Ten strictly correlated electrons in a dome-shaped cloud

In continuous three-dimensional space, ten electrons have a density ρ ∝ (1 − r²/4)² for r < 2. Pairs at distance d repel with w = 1/d. V is the least mean repulsion of any plan, a joint distribution of the 10 positions with density ρ.

Bounds on V are rounded outwards (lower ones down, upper ones up), and percentages come from the printed numbers unless stated otherwise. Each ⟨1/r⟩_k is rounded up.

A simple plan puts electron k in the k-th concentric shell of unit charge, in a random direction. By Newton's theorem it sees the inner ones as central charges, so V ≤ Σ(k − 1)⟨1/r⟩_k ≤ 1·1.49 + 2·1.22 + 3·1.06 + 4·0.948 + 5·0.863 + 6·0.792 + 7·0.729 + 8·0.667 + 9·0.592 ≤ 35.8.

Upper bounds. The mean number N(r) within r is 1, 2, … at r = 0.588, 0.759, 0.890, 1.00, 1.11, 1.21, 1.32, 1.43, 1.58. Cut ρ into 2000 thin shells of equal weight, deal them into 200 equally likely configurations, optimize each one's angles and rotate it at random. Placing electrons at N(r) = t, 1 + t, 2 + t, … for 0 < t < 1 gives V ≤ 29.7089, the zigzag t, 2 − t, 2 + t, 4 − t, 4 + t, … gives 29.6520, and annealing the deal gives 29.6364 (6 s).

Lower bounds. Suppose w ≥ g = u(r) + u(r′) + Σ_{l≤L} K_l(r, r′) P_l(cos θ) at all radii and mutual angles θ, where each kernel K_l is positive semidefinite. Summed over all pairs and self-pairs, its term is a sum of squared multipole moments, which average at least those of ρ (zero for l > 0). So V ≥ 9∫ρu + ½∬ρρK₀ − ½Σ∫ρK_l(r, r). A semidefinite program finds g in 18 radial splines, and interval arithmetic checks it everywhere, lowering it slightly where needed. Gaps to the best plan are relative to its repulsion:
L | unknowns | V ≥ | gap | time | g at r = r′ = 1.1
0 | 171 | 21.7998 | 26% | 4 s | 0.455
1 | 342 | 28.2062 | 4.8% | 9 s | 0.640 + 0.274 cos θ
2 | 513 | 29.3235 | 1.1% | 8 s | 0.697 + 0.358 cos θ + 0.115 P₂
3 | 684 | 29.6102 | 0.088% | 9 s | 0.731 + 0.417 cos θ + 0.186 P₂ + 0.053 P₃
4 | 855 | 29.6103 | 0.088% | 7 s | 0.731 + 0.418 cos θ + 0.186 P₂ + 0.054 P₃
Terms of g under 0.0005 in size are left out.

So 29.6103 ≤ V ≤ 29.6364. What follows is uncertified. In the best plan, multipole fluctuations account for 3% of the unrounded gap (l = 0), 6% (l = 1), 13% (l = 2) and 12% (l = 3). The rest is any other l, w − g on the plan's pairs, and discretization.

The bound's derivative approximates the Kantorovich potential v = δV/δρ; a trap −v would balance the repulsion. The last three columns are averages over the best plan, for an electron at r and for the count within r:
r | N(r) | ρ | v − v(1.8) | r² × outward force | distance to nearest neighbour | count's variance
0.34 | 0.21 | 1.2 | 3.81 | 0.19 | 1.0 | 0.17
0.49 | 0.60 | 1.2 | 3.53 | 0.54 | 1.0 | 0.24
0.69 | 1.55 | 1.0 | 3.03 | 1.35 | 1.1 | 0.49
0.83 | 2.52 | 0.89 | 2.63 | 2.08 | 1.0 | 0.70
0.95 | 3.52 | 0.78 | 2.26 | 2.74 | 1.1 | 0.85
1.1 | 4.92 | 0.64 | 1.81 | 3.65 | 1.1 | 0.13
1.2 | 5.89 | 0.53 | 1.51 | 4.22 | 1.1 | 1.13
1.3 | 6.84 | 0.44 | 1.22 | 4.73 | 1.2 | 1.26
1.4 | 7.73 | 0.34 | 0.945 | 5.18 | 1.2 | 0.90
1.5 | 8.50 | 0.25 | 0.686 | 5.65 | 1.3 | 0.63
1.7 | 9.58 | 0.10 | 0.214 | 6.38 | 1.5 | 0.24
1.8 | 9.86 | 0.047 | 0 | 6.69 | 1.6 | 0.12

How closely the rounded series for g follow w at r = r′ = 1.1:
θ | w | L = 1 | L = 2 | L = 4
15° | 3.482 | 0.905 | 1.146 | 1.345
30° | 1.756 | 0.877 | 1.079 | 1.227
45° | 1.188 | 0.834 | 0.979 | 1.064
60° | 0.909 | 0.777 | 0.862 | 0.893
75° | 0.747 | 0.711 | 0.744 | 0.746
90° | 0.643 | 0.640 | 0.640 | 0.638
105° | 0.573 | 0.569 | 0.558 | 0.567
120° | 0.525 | 0.503 | 0.504 | 0.522
150° | 0.471 | 0.403 | 0.459 | 0.468
180° | 0.455 | 0.366 | 0.454 | 0.445

Each program's dual is a relaxed pair distribution. In any plan 10 + 2⟨Σ_{i<j} P_l(cos θ)⟩ is a mean square, but these distributions need to keep it nonnegative only for l ≤ L:
l | L = 1 | L = 2 | L = 4 | plan
1 | 0.2 | 0.1 | 0.1 | 0.1
2 | −31 | 0.7 | 0.9 | 0.6
3 | 24 | −24 | 0.4 | 0.2
4 | 35 | 46 | 2.2 | 0.7
5 | −4 | 2.0 | 28 | 26
6 | −5 | 23 | 12 | 18

Some of the plan's configurations, as radii and angles from the outermost, with their repulsion before rounding:
1.8 at 0°, 1.3 at 126°, 1.3 at 125°, 1.3 at 122°, 1.2 at 122°, 0.99 at 66°, 0.91 at 61°, 0.89 at 62°, 0.89 at 61°, 0.27 at 176°: repulsion 29.7
1.7 at 0°, 1.3 at 122°, 1.3 at 121°, 1.3 at 122°, 1.3 at 121°, 0.95 at 66°, 0.95 at 66°, 0.79 at 61°, 0.79 at 61°, 0.39 at 179°: repulsion 29.6
1.6 at 0°, 1.4 at 120°, 1.4 at 120°, 1.4 at 120°, 1.4 at 120°, 0.88 at 67°, 0.87 at 66°, 0.79 at 64°, 0.79 at 64°, 0.46 at 179°: repulsion 29.6
1.7 at 0°, 1.5 at 120°, 1.5 at 107°, 1.2 at 120°, 1.1 at 127°, 1.1 at 68°, 1.0 at 68°, 0.74 at 64°, 0.63 at 54°, 0.52 at 158°: repulsion 29.6
1.6 at 0°, 1.6 at 116°, 1.5 at 106°, 1.2 at 122°, 1.1 at 127°, 1.1 at 68°, 1.0 at 68°, 0.70 at 63°, 0.61 at 55°, 0.57 at 154°: repulsion 29.6